Relaxation rate of a kinetically constrained three-state chain

In equilibrium the sites of an infinite chain independently hold 0, 1 or 2, with probabilities 1/4, 1/2 and 1/4. Site i is redrawn at rate 1 in the surroundings 0·1, 0·2, 1·0 and at rate 2 in the surroundings 1·1, 1·2, 2·1 (the dot is site i), and is frozen otherwise. Bound the generator's gap Δ.

All bounds are rounded outwards (lower ones down, upper ones up). The percentage width comes from the printed bounds.

Minus the generator is H = Σhᵢ, where hᵢ = g(1 − average over site i), and the rate g depends on the context, which is written with a dot for that site. A site with 1 on its right is always mobile, so that string can spread to free any site, and only constants are invariant.

On 2 free sites (in parentheses) between fixed ones, the slowest blocks of H are
0(01,02,10,11,12,21,22)0: [[3,0,0,−2,0,−1,0], [0,3,0,0,−2,0,−1], [0,0,3,−2,−1,0,0], [−1,0,−1,4,−1,−1,0], [0,−1,−1,−2,5,0,−1], [−1,0,0,−2,0,3,0], [0,−1,0,0,−2,0,3]]/4, characteristic polynomial x(x − 1)²(8x² − 16x + 7)(2x² − 4x + 1), eigenvalues 0, (2 − √2)/2, (4 − √2)/4, 1 (×2), (4 + √2)/4, …
1(00,01,02,10,11,12,20,21,22)0: [[3,0,0,−2,0,0,−1,0,0], [0,6,0,0,−4,0,0,−2,0], [0,0,6,0,0,−4,0,0,−2], [−1,0,0,5,−2,−1,−1,0,0], [0,−2,0,−1,6,−1,0,−2,0], [0,0,−2,−1,−2,7,0,0,−2], [−1,0,0,−2,0,0,3,0,0], [0,−2,0,0,−4,0,0,6,0], [0,0,−2,0,0,−4,0,0,6]]/4, characteristic polynomial x(x − 1)(x − 2)²(x² − 3x + 1)(8x³ − 32x² + 35x − 8), eigenvalues 0, 0.309, (3 − √5)/2, 1, 1.43, …

Upper bounds. A test function Σₓe^(ikx)uₓ gives Δ ≤ f/S, its Dirichlet form over its variance, per site. Below, [w] is 1 where the string w occurs and 0 elsewhere. For u = [000] at k = 0, f sums probability × rate × |change|² over one direction of each move that contributes: 00(1→0)1 1/64 × 1/4 × 1; 00(1→0)2 1/128 × 1/4 × 1; 00(2→0)1 1/128 × 1/4 × 1; 00(2→0)2 1/256 × 1/4 × 1; 1(1→0)00 1/64 × 1/4 × 1; 1(2→0)00 1/128 × 1/4 × 1. S is the Fourier sum of the covariances at all distances. The best few distinct bounds from each length of string, with k the best multiple of π/2 or π/3 for each u:
u | mean | covariance at distance 0, 1, … | k | S | f | Δ ≤
[0] | 1/4 | 3/16 | 0 | 3/16 | 63/256 | 21/16
[00] | 1/16 | 15/256, 3/256 | 0 | 21/256 | 15/256 | 5/7
[20] | 1/16 | 15/256, −1/256 | π | 17/256 | 9/128 | 18/17
[000] | 1/64 | 63/4096, 15/4096, 3/4096 | 0 | 99/4096 | 15/1024 | 20/33
[202] | 1/64 | 63/4096, −1/4096, 3/4096 | π | 71/4096 | 15/1024 | 60/71
Optimizing u on 1, 2, 3, 4, 5 sites (2, 6, 18, 54, 162 parameters, 0.09 s) gives Δ ≤ 21/16, 0.658, 0.461, 0.393, 0.353 at k = 0.

Lower bounds. Let εₘ be the least nonzero level of m consecutive terms with the worst fixed boundary. Terms more than 1 apart commute, so their products are ≥ 0, and ‖h‖ ≤ 2. Squaring the block and adding its translates, as Knabe did, then gives Δ ≥ (mεₘ − 2)/(m − 1), which no length below makes positive. More flexibly, a semidefinite program makes Σᵢⱼhᵢhⱼ/(m − |i − j|) − γΣhᵢ/m + Y⊗1 − 1⊗Y ≥ 0 on the block, where Y acts on the excited states of m − 1 terms, within each class of strings that they connect. Over all translates Y cancels and only distant products are missing, so H² ≥ γH and Δ ≥ γ.
m | largest matrix | εₘ ≥ | that boundary | unknowns in Y | γ | seconds
2 | 9 | 0.2928 | 0…0 | 18 | fails (≈ −0.49) | 0.02
3 | 27 | 0.1708 | 1…0 | 260 | 0.0413 | 0.1
4 | 81 | 0.1279 | 1…0 | 2868 | 0.0661 | 6
5 | 243 | 0.1072 | 1…0 | – | not run | 0.2

What mattered at m = 3. Each version of that inequality is limited by a worst block state (uncertified), whose products at distance 0, 1, … add up to about the best γ, in units of its energy. With Y = 0 it has 22, 52, 26% of its energy on successive terms, whereas Y forces equal shares.
version | % of its energy in the leading contexts | products by distance | γ
Y = 0 | 2·1: 82, 0·1: 9, 1·1: 7, 1·2: 1, the rest: 1 | 1.896, −2.424, 0.149 | none
no products beyond distance 1 | 2·1: 57, 1·0: 18, 1·1: 10, 0·2: 6, the rest: 9 | 1.726, −1.999 | none
full | 1·0: 52, 2·1: 25, 0·1: 8, 1·1: 5, the rest: 10 | 1.3530, −1.3659, 0.0542 | 0.0413

So 0.0661 ≤ Δ ≤ 0.353, a width of 81% of the upper bound.